Positive kernels for the spin-1 chain with Ising couplings 4/(r + 1)², short-range XX bonds and short-range Ising bonds

Each site n ∈ ℤ has a spin Sₙ of length 1 (ħ = 1), and

H = Σₙ Σᵣ J(r) SᶻₙSᶻₙ₊ᵣ + Σₙ [0.5 (SˣₙSˣₙ₊₁ + SʸₙSʸₙ₊₁) − 0.5 SᶻₙSᶻₙ₊₁],

with J(r) = 4/(r + 1)² for every r ≥ 1. Bound the ground-state energy per site, e, with no cut-off on the range.

Bounds are rounded outwards (lower ones down, upper ones up), and each term of a lower bound is rounded down. Gaps and percentages come from the printed numbers.

For a block of ℓ adjacent spins with total spin T, let Q(ℓ) = (Tᶻ)² ≥ 0. Summed over positions, it holds each pair at distance r < ℓ with weight 2(ℓ − r), and each (Sᶻₙ)² with weight ℓ. Since J = 1, 4/9, 1/4, 4/25, 1/9, 4/49, … is convex, the numbers a(ℓ) = [J(ℓ − 1) − 2J(ℓ) + J(ℓ + 1)]/2 are positive: a(4) = 37/1800, a(5) ≈ 0.00971, a(6) ≈ 0.00517, a(7) ≈ 0.00301, …. Per site, the sum of a(ℓ)Q(ℓ) over ℓ ≥ 4 is ½G(0) (Sᶻₙ)² + Σᵣ G(r) SᶻₙSᶻₙ₊ᵣ, where G equals J for r ≥ 3 and continues inwards along a straight line, G(2) = 17/50, G(1) = 43/100 and G(0) = 13/25. G is called a positive kernel because this operator is nonnegative.

Taking that operator out of H leaves J − G = 57/100 at r = 1 and 47/450 at r = 2, the short-range terms, and the self-energy −(13/50) (Sᶻₙ)². This is the sum of the translates of

K = (7/200) (Sᶻ₁Sᶻ₂ + Sᶻ₂Sᶻ₃) + (47/450) Sᶻ₁Sᶻ₃ + (1/4) (Sˣ₁Sˣ₂ + Sʸ₁Sʸ₂ + Sˣ₂Sˣ₃ + Sʸ₂Sʸ₃) − (13/150) [(Sᶻ₁)² + (Sᶻ₂)² + (Sᶻ₃)²],

and so at least K's lowest level per site. The sectors of K begin at −0.77882 for total Sᶻ = 0 (7 states), −0.717 for ±1 (6), −0.459 for ±2 (3) and −77/900 ≈ −0.086 for ±3 (1). The lowest is a root of 432λ³ + 210λ² − 137λ − 30. So e ≥ −0.7789.

A matrix-product state of bond dimension 24, with blocks of over 49 spins bounded piecewise by Cauchy–Schwarz, gives e ≤ −0.677. It has ⟨Q(4)⟩ = 0.66, ⟨Q(5)⟩ = 0.67, ⟨Q(6)⟩ = 0.68, ⟨Q(7)⟩ = 0.69 and ⟨Q(12)⟩ = 0.72. Its Σ a(ℓ)⟨Q(ℓ)⟩ over 4 ≤ ℓ ≤ 49 is 0.0303, which is 30% of the gap from −0.677 down to −0.7789.

Using only blocks with ℓ ≥ 6 gives G(0), …, G(4) ≈ 0.258503, 0.2290, 0.1995, 0.1701, 0.1406, so J − G ≈ 0.7710, 0.2449, 0.0799, 0.0194. Sharing each remaining term unevenly among its copies on five spins gives

K = 0.1355 Sᶻ₂Sᶻ₃ + 0.1355 Sᶻ₃Sᶻ₄ + 0.06 Sᶻ₁Sᶻ₃ + 0.1249 Sᶻ₂Sᶻ₄ + 0.06 Sᶻ₃Sᶻ₅ + 0.03995 Sᶻ₁Sᶻ₄ + 0.03995 Sᶻ₂Sᶻ₅ + 0.0194 Sᶻ₁Sᶻ₅ + 0.12 (Sˣ₁Sˣ₂ + Sʸ₁Sʸ₂) + 0.13 (Sˣ₂Sˣ₃ + Sʸ₂Sʸ₃) + 0.13 (Sˣ₃Sˣ₄ + Sʸ₃Sʸ₄) + 0.12 (Sˣ₄Sˣ₅ + Sʸ₄Sʸ₅) − 0.06 (Sᶻ₁)² − 0.02 (Sᶻ₂)² + 0.0307 (Sᶻ₃)² − 0.02 (Sᶻ₄)² − 0.06 (Sᶻ₅)².

The lowest sectors of K begin at −0.71801 for total Sᶻ = 0, −0.700 for ±1, −0.627 for ±2 and −0.459 for ±3. So e ≥ −0.7181 − 0.0002 (rounding of the couplings) = −0.7183.

Below, couplings that fit in a cluster are bounded by minimizing over density matrices with equal left and right marginals. The longer ones are each set to their least value, −J(r), or absorbed in a kernel that equals J at those distances. It is the straight line, or an optimized one that may hold any squares of weighted sums of 25 adjacent spins. A gap is the distance to −0.677 as a fraction of |e| ≈ 0.677.

spins | ΣJ beyond the cluster | bond by bond | gap | straight line | gap | optimized | gap | its time
3 | 1.1 | −1.981 | 193% | −0.7789 | 15% | −0.760 | 12% | 0.08 s
4 | 0.89 | −1.674 | 147% | −0.743 | 9.7% | −0.731 | 8.0% | 0.1 s
5 | 0.73 | −1.474 | 118% | −0.718 | 6.1% | −0.710 | 4.9% | 0.4 s

Altogether −0.710 ≤ e ≤ −0.677. The lower bound comes from the table's optimized entry for five spins, by a separate certificate that is not printed. On five spins the optimized kernel leaves a gap of 0.033, 24 times smaller than the 0.797 from bounding far bonds one by one. The kernels there, and the uncertified means of SᶻₙSᶻₙ₊ᵣ, are:

r | J | straight-line G | optimized G | mean with the optimized G | in the trial state
0 | – | 0.26 | 0.30 | – | –
1 | 1.0 | 0.23 | 0.28 | −0.231 | −0.239
2 | 0.44 | 0.20 | 0.25 | −0.039 | −0.031
3 | 0.25 | 0.17 | 0.20 | −0.039 | 0.002
4 | 0.16 | 0.14 | 0.15 | −0.231 | 0.000